Bounds on the spin states of a ligand-centred triangle of three spin-1/2 ions

The cluster has five orbitals and seven electrons, with model parameters in eV:
- ions A, B and C: orbital d₁ at ε = −1; U = 5
- ligand L: orbitals x and y at ε = 0; no interaction
Each atom has Σ εᵢnᵢ + U Σ nᵢ↑nᵢ↓. The hopping −t Σσ (c†ᵢσ cⱼσ + h.c.) has t = 0.6 for A(d₁)–L(x); t = −0.3 for B(d₁)–L(x) and C(d₁)–L(x); t = 0.52 for B(d₁)–L(y); t = −0.52 for C(d₁)–L(y).

E(S) is this finite model's lowest energy with total spin S, measured from −3 eV, the rounded minimum without hopping. Which spin is lowest, and how much of the Hilbert space does a proof need?

Bounds are rounded outwards (lower ones down, upper ones up, after a tiny safety margin that can shift even round values). Differences and percentages come from the printed numbers.

Write n(s) for an atom with n electrons and spin s. The atomic multiplets used below are
- A, B and C: 0(0) at 0; 1(1/2) at −1; 2(0) at 3
- L: 0 for any filling

Sort the states of spin S into classes by the multiplet on each atom, merging classes that differ by a symmetry of the bond pattern. If a state's parts have lengths xₖ, then ⟨H⟩ ≥ Σ fₖxₖ² − 2Σ τₖₗxₖxₗ, where fₖ is class k's atomic energy and τₖₗ, for l < k, is the norm of the hopping between two classes. So this comparison matrix's lowest eigenvalue bounds E(S) from below. The matrix has seven classes for S = 1/2 and three classes for S = 3/2.

class | A B C L | f | τ to earlier rows, S = 1/2 | τ to earlier rows, S = 3/2 | x² at the bound, S = 1/2 | true weight
1 | 1(1/2) 1(1/2) 1(1/2) 4(0) | 0 | – | – | 0.927 | 0.936
2 | 2(0) 1(1/2) 1(1/2) 3(1/2) | 4 | 1.04 to 1 | 1.04 to 1 | 0.068 | 0.062
3 | 2(0) 1(1/2) 0(0) 4(0) | 5 | 0.949 to 2 | no such state | 0.002 | 0.0005
4 | 2(0) 2(0) 1(1/2) 2(0) | 8 | 1.14 to 2 | no such state | 0.002 | 0.0009
5 | 2(0) 2(0) 1(1/2) 2(1) | 8 | 0.900 to 2 | 1.04 to 2 | 0.0009 | 0.0005
6 | 2(0) 2(0) 0(0) 3(1/2) | 9 | 0.735 to 3, 0.600 to 4, 0.735 to 5 | no such state | 0.00007 | 0.00001
7 | 2(0) 2(0) 2(0) 1(1/2) | 12 | 0.900 to 4, 0.901 to 5 | no such state | 0.00002 | 0.00001

With their entries unrounded, the matrices' lowest eigenvalues are at least −0.2814 and −0.2617. Next, keep all states below a cut in f. Alone they give an upper bound. Keeping their coupling to the rest, whose own block is replaced by floors from its comparison matrix, gives a lower bound. For S = 1/2 the cuts keep 2, 20 and 38 of 40 states. The last row is a verified diagonalization, and the others took 0.07 s in all.

method | E(1/2) | E(3/2)
classes by charge alone | ≥ −0.2785 | ≥ −0.2617
classes by multiplet | ≥ −0.2814 | ≥ −0.2617
cut at 1 eV | [−0.282, 0.001] | [−0.262, 0.001]
cut at 6 eV | [−0.2679, −0.2560] | [−0.2617, −0.2540]
cut at 10 eV | [−0.2669, −0.2666] | [−0.2617, −0.2616]
all states | [−0.26684, −0.26683] | [−0.26165, −0.26164]

For S = 1/2 the multiplet bound misses the last row's upper end by 0.01457 eV, or 5.5% of |E(1/2)|, which measures the gain from hopping. Making the true state's couplings between classes all negative changes nothing, so the slack comes from its parts not attaining the norms and floors. Finer classes needn't help: for S = 1/2, splitting the charge classes by multiplet lowers the bound. The ground state is a doublet, and the quartet is 5.18 to 5.20 meV higher. Given its upper bound, the rows down to classes by charge alone already exclude the other spin shown.

With every hopping scaled, the bound by multiplet and a numerical eigenvector give these brackets.

factor | E(1/2) | E(3/2) | width/|E(1/2)|
0.25 | [−0.01694, −0.01687] | [−0.01686, −0.01685] | 0.41%
0.5 | [−0.06828, −0.06732] | [−0.06699, −0.06698] | 1.4%
1.5 | [−0.660, −0.592] | [−0.56767, −0.56766] | 11%
2 | [−1.219, −1.035] | [−0.96452, −0.96451] | 18%